The Hartree–Fock weight in triplet AsF, from energy moments

AsF has a bond of 1.76 Å, with z pointing from As to F. Ĥ is the Coulomb Hamiltonian of 12 electrons (30 more are frozen) in 8 orbitals: 8σ² 9σ² 4π⁴ 10σ² 5π² of Hartree–Fock (ROHF) in cc-pVTZ, and the virtual combination closest to the STO-3G space. Its rounded integrals define a finite-basis problem, not the continuum one. Energies are in mEh, with totals counted from E(ROHF) = −2333.717 Eh. The spin-averaged Fock levels are 8σ −1554 (91% on F), 9σ −780 (56% on As), 4π −639 (96% on F), 10σ −564 (58% on As), 5π −157 (96% on As) and 11σ 257 (78% on As). Percentages are uncertified weights of orbitals on atoms and, below, of vectors in excitations i → a of the ROHF determinant (only the largest are listed).

ψ is the lowest of 96 ³A₂ states (in C₂v), with energy E₀. Bound w = |⟨Φ|ψ⟩|², for the ROHF determinant Φ, from its Lanczos coefficients a_k (diagonal) and b_k, which encode its energy moments, and a sharp floor under the second level. Bounds are rounded outwards. Widths are taken from the printed bounds; other table entries, intermediate steps and diagnostics use unrounded values.

As exceptions, (V/D)², the share of the variance and the share of the slack come from the printed numbers.

The second ³A₂ level (88% 4π → 5π), rounded down, is β = 302. A verified Cholesky factorization of Ĥ − β plus a rank-one term proves that only ψ lies below it (this step needs the whole matrix, and is not timed below). So w is Φ's whole weight below 302. These are the heaviest excitations in ψ, each with the norm V and mean energy D of its part of ĤΦ, and the first-order weight (V/D)² (all uncertified):
excitation | coupling V | energy D | (V/D)² | weight in ψ
10σ² → 11σ² | 97 | 1055 | 0.0085 | 0.0071
4π 10σ → 5π 11σ | 63 | 1081 | 0.0034 | 0.0040
9σ → 11σ | 26 | 667 | 0.0015 | 0.0020
9σ² → 11σ² | 72 | 1396 | 0.0027 | 0.0018
4π → 5π | 0 | – | 0 | 0.0017

Their V² make up 65% of the variance, b₁² = 172.54². With a₁ = 0, Cantelli's inequality gives w ≥ 302²/(302² + 172.54²) ≈ 0.753. Next, a₂ = 1701.49, so the Ritz values are 850.745 ∓ √(850.745² + 172.54²) = −17.32 and 1718.81. As E₀ is below the first, averaging (Ĥ − 1718.81)² in Φ gives w ≤ (172.54² + 1718.81²)/1736.13² ≈ 0.991 (Gauss). For the other side, the pivots of the Lanczos matrix minus β start from d₁ = −302, with d₂ = 1701.49 − 302 + 172.54²/302 = 1498.1. Closing the chain with a* = β + b₂²/d₂ = 302 + 806.68²/1498.1 = 736.4 makes β an eigenvalue, with the levels −33.5, 302 and 2169.3 (Gauss–Radau) and the lowest eigenvector (1, −0.1939, 0.2032). No spectrum with these moments has less weight below β (Chebyshev–Markov–Stieltjes), so w ≥ 1/(1 + 0.1939² + 0.2032²) ≈ 0.926.

Repeating this for 10 steps (0.8 ms to find a_k and b_k), the lowest levels also enclose E₀ (Lehmann, Ritz). The last column uses the uncertified w = 0.97988:
k | a_k | b_k | d_k | a* | E₀ ≥ | E₀ ≤ | w ≥ | w ≤ | width/(1 − w)
1 | 0 | 173 | −302 | 203 | −98.6 | 0 | 0.753 | 1 | 12
2 | 1701 | 807 | 1498 | 736 | −33.5 | −17.3 | 0.926 | 0.991 | 3.2
3 | 2461 | 1010 | 1724 | 893 | −23.8 | −20.3 | 0.967 | 0.985 | 0.89
4 | 2692 | 1632 | 1798 | 1783 | −22.4 | −21.0 | 0.9751 | 0.9830 | 0.39
5 | 3379 | 1503 | 1596 | 1718 | −21.94 | −21.42 | 0.9776 | 0.9815 | 0.19
6 | 3848 | 1594 | 2130 | 1496 | −21.74 | −21.54 | 0.9791 | 0.9808 | 0.084
7 | 3037 | 1463 | 1541 | 1691 | −21.676 | −21.602 | 0.97964 | 0.98036 | 0.036
8 | 2850 | 1608 | 1159 | 2533 | −21.664 | −21.630 | 0.97976 | 0.98013 | 0.018
9 | 4052 | 1287 | 1520 | 1393 | −21.656 | −21.644 | 0.97984 | 0.97999 | 0.0075
10 | 2220 | 1146 | 827 | 1889 | −21.6542 | −21.6502 | 0.979861 | 0.979918 | 0.0028

At k = 3, 72% of the slack is in the lower bound, whose spectrum puts 0.022 at 302. The true second level has no weight, and the heaviest excited levels have 0.0023 at 310 (83% 4π → 5π), 0.0022 at 748 (44% 9σ → 11σ) and 0.0044 at 1483 (62% 9σ² → 11σ²), uncertified. Lowering β to 140 or 43 would leave w ≥ 0.929 or 0.735. Knowing E₀ = −21.65 would give Eckart's w ≥ 302/323.65 ≈ 0.933, and Gordon's w ≤ 1/(1 + (21.65/172.54)²) ≈ 0.985, and then [0.9720, 0.9817] at k = 2, [0.9782, 0.9807] at k = 3 and [0.97921, 0.98019] at k = 4.

Varying As–F, with new orbitals each time:
As–F | b₁ | a₂ | b₂ | β | w ≥ (Cantelli) | w at k = 2 | w later | heaviest excitation
1.50 Å | 167 | 2074 | 919 | 413 | 0.859 | [0.961, 0.994] | [0.9857, 0.9891] at k = 4 | 0.34% 10σ² → 11σ²
1.76 Å | 173 | 1701 | 807 | 302 | 0.753 | [0.926, 0.991] | [0.9776, 0.9815] at k = 5 | 0.71% 10σ² → 11σ²
2.10 Å | 164 | 1313 | 719 | 201 | 0.599 | [0.850, 0.986] | [0.9616, 0.9642] at k = 7 | 1.8% 10σ² → 11σ²
2.40 Å | 153 | 1112 | 664 | 137 | 0.444 | [0.754, 0.983] | [0.9359, 0.9399] at k = 8 | 2.9% 10σ² → 11σ²
2.80 Å | 140 | 978 | 599 | 74 | 0.217 | [0.565, 0.981] | [0.8729, 0.8762] at k = 11 | 7.5% 10σ → 11σ

So w falls at each step from 1.50 Å to 2.80 Å.